Frustrated array of π junctions at offset charge 1/2 on the square lattice with diagonals: moment bootstrap

On the infinite square lattice with diagonals (both diagonals of every square are bonds), each site has a phase θ and an integer charge n = −i∂/∂θ. A site has 4 side bonds and 4 diagonal bonds. With ν = n − 1/2 and θ_ij = θ_i − θ_j,
H = ½ Σ ν_i² + (1/3) Σ_side cos θ_ij + (2/3) Σ_diagonal cos θ_ij.
Bound the ground-state energy per site, e.

Bounds and proved ranges are rounded outwards (lower ends down, upper ends up). Gaps come from the rounded bounds.

A first lower bound is an uncertainty relation. Let C + iS = −(1/3) Σ_side exp i(θ − θ_j) − (2/3) Σ_diagonal exp i(θ − θ_j) around a site, so that C² + S² ≤ 16. For A = ν − i(1/3)S, A†A ≥ 0 reads ν² ≥ (1/3)C − (1/9)S². A site's energy is at least ½ν² − ½C ≥ (1/18)C² − (1/3)C − 8/9, so e ≥ −25/18. Using instead ν² ≥ 1/4 and C ≤ 4 gives −15/8.

Trial states give the upper bounds −0.581 from a mean-field product with ⟨n⟩ = 0.50 and |⟨exp iθ⟩| = 0.83; −0.591 from a product of clusters of 4 and 2 sites.

The bootstrap works with the moments of a large periodic lattice's ground state, which stays a ground state when averaged over the space group, complex conjugation, the global phase and (θ, ν) → (−θ, −ν). Let 1 be a neighbour of site 0 across a side bond and 2 be a neighbour across a diagonal bond, with a prime for another such neighbour, and average over the choices. Products are Weyl-ordered. Then
e = ½⟨ν²⟩ + (2/3)⟨cos(θ₀ − θ₁)⟩ + (4/3)⟨cos(θ₀ − θ₂)⟩.
Minimizing this under constraints that the ground state obeys gives a lower bound. For any operators O, the matrix ⟨O†O′⟩ is positive (positivity), and ⟨[H, O]⟩ = 0 (stationarity). As no O can lower the energy, the matrix G(O, O′) = ½⟨O†[H, O′] + O′†[H, O]⟩ is positive too (stability). For example,
⟨[H, ν₀ exp i(θ₀ − θ₁)]⟩ = 1/6 + ½⟨cos(θ₁ − θ₁′)⟩ + (4/3)⟨cos(θ₁ − θ₂)⟩ − ⟨ν₀ν₁ cos(θ₀ − θ₁)⟩ + ⟨ν₀² cos(θ₀ − θ₁)⟩ − (1/6)⟨cos(2θ₀ − 2θ₁)⟩ − ½⟨cos(2θ₀ − θ₁ − θ₁′)⟩ − (4/3)⟨cos(2θ₀ − θ₁ − θ₂)⟩ = 0
⟨[H, ν₀ exp i(θ₀ − θ₂)]⟩ = 1/3 + (2/3)⟨cos(θ₁ − θ₂)⟩ + ⟨cos(θ₂ − θ₂′)⟩ − ⟨ν₀ν₂ cos(θ₀ − θ₂)⟩ + ⟨ν₀² cos(θ₀ − θ₂)⟩ − (1/3)⟨cos(2θ₀ − 2θ₂)⟩ − (2/3)⟨cos(2θ₀ − θ₁ − θ₂)⟩ − ⟨cos(2θ₀ − θ₂ − θ₂′)⟩ = 0
G(ν, ν) = −(2/3)⟨cos(θ₀ − θ₁)⟩ − (4/3)⟨cos(θ₀ − θ₂)⟩
G(exp(iθ), exp(iθ)) = 1/2
G(ν exp(iθ), ν exp(iθ)) = 1/8 + (3/2)⟨ν²⟩ − (2/3)⟨cos(θ₀ − θ₁)⟩ − (4/3)⟨cos(θ₀ − θ₂)⟩
G(exp(iθ), ν exp(iθ)) = 1/4 + ⟨ν²⟩

The first rung is positivity for the operators 1, ν₀, and ν_j and exp ±iθ_0j for the 8 neighbours j of site 0. Later rungs add stationarity and stability, which grow with the moments in use, and these groups of operators (not counting any that the first rung has):
phases (25 operators): exp iθ within two steps
doubles (16 operators): exp 2iθ_ij on bonds at site 0
kicks (50 operators): exp iθ_i times 1, ν_i, ν_j or exp iθ_ij on the same bonds
currents (32 operators): ν_i exp ±iθ_ij there
integers: ⟨O†N(N − 1)O′⟩ is positive for phase factors O, as N = n₀ or n₀ + n_j is a whole number
Each dual certificate is checked in interval arithmetic. Its residual is controlled by a priori bounds from ⟨ν²⟩ ≤ 4.3, which holds because e is at most the energy of n = 0.

Each row keeps the earlier constraints. Where there was a choice, the first column shows the gap that each candidate would leave, and the best was taken. Gaps to −0.591 are relative to the best trial state's gain over the state n = 0, which is 1/8 + 0.591 = 0.716.
gap if added | added | moments | largest matrix | e ≥ | gap | seconds (other candidates excluded)
– | first rung | 19 | 26 | −0.753 | 23% | 0.02
phases 23%, doubles 15%, kicks 13%, currents 13%, integers 23%, stationarity 23%, stability 23% | kicks | 68 | 50 | −0.681 | 13% | 0.04
phases 11%, doubles 13%, currents 13%, integers 13%, stationarity 12%, stability 12% | phases | 98 | 66 | −0.667 | 11% | 0.08
doubles 11%, currents 11%, integers 11%, stationarity 10%, stability 10% | stationarity | 98 | 66 | −0.666 | 10% | 0.07
doubles 10%, currents 10%, integers 10%, stability 10% | currents | 122 | 66 | −0.664 | 10% | 0.1
doubles 9.8%, integers 9.9%, stability 9.1% | stability | 579 | 66 | −0.656 | 9.1% | 1
doubles 8.8%, integers 8.9% | doubles | 724 | 74 | −0.654 | 8.8% | 2
– | integers | 819 | 74 | −0.654 | 8.8% | 3
The last rung has 87 stationarity equations. Its gap is 9.8% without stability, 9.6% without currents, 9.2% without stationarity, 9.1% without kicks, 9.1% without phases, 8.9% without doubles and still 8.8% without integers.

Some optimal moments of the first and last rungs follow. They are uncertified, and quantities at an optimum use their unrounded values. Extremizing a moment on the last rung, with the energy held below the best trial state's, proves a range for it. A dash marks a first-rung moment that isn't in e.
moment | first rung | last rung | proved range
⟨ν²⟩ | 0.45 | 0.61 | 0.49 to 0.76
⟨cos(θ₀ − θ₁)⟩ | −0.022 | −0.014 | −0.067 to 0.029
⟨cos(θ₀ − θ₂)⟩ | −0.72 | −0.71 | −0.74 to −0.60
⟨ν₀ν₁⟩ | – | −0.001 | −0.15 to 0.15
⟨cos(2θ₀ − 2θ₁)⟩ | – | 0.18 | −0.33 to 0.33
At the last optimum, G(exp(iθ), ν exp(iθ))² ≤ G(exp(iθ), exp(iθ)) G(ν exp(iθ), ν exp(iθ)) reads 0.857² ≤ 0.500 × 1.99. In all, −0.654 ≤ e ≤ −0.591. Fitted to the last rung's moments, the operator A ≈ ν₀ + 0.082i Σ_side sin θ_0j + 0.45i Σ_diagonal sin θ_0j − 0.058i Σ_side sin 2θ_0j + 0.074i Σ_diagonal sin 2θ_0j has ⟨A†A⟩ = 0.0044 before rounding, against 0.61 for its first term alone, so its square is a nearly tight constraint.

With kicks, phases, stationarity, currents and stability added, at other Josephson couplings:
factor | e ≥ | trial state's e | ⟨ν²⟩
1/4 | −0.055 | 0.008 | 0.03 to 0.40
1/2 | −0.218 | −0.158 | 0.17 to 0.55
2 | −1.672 | −1.573 | 0.80 to 1.07
4 | −3.90 | −3.77 | 1.26 to 1.53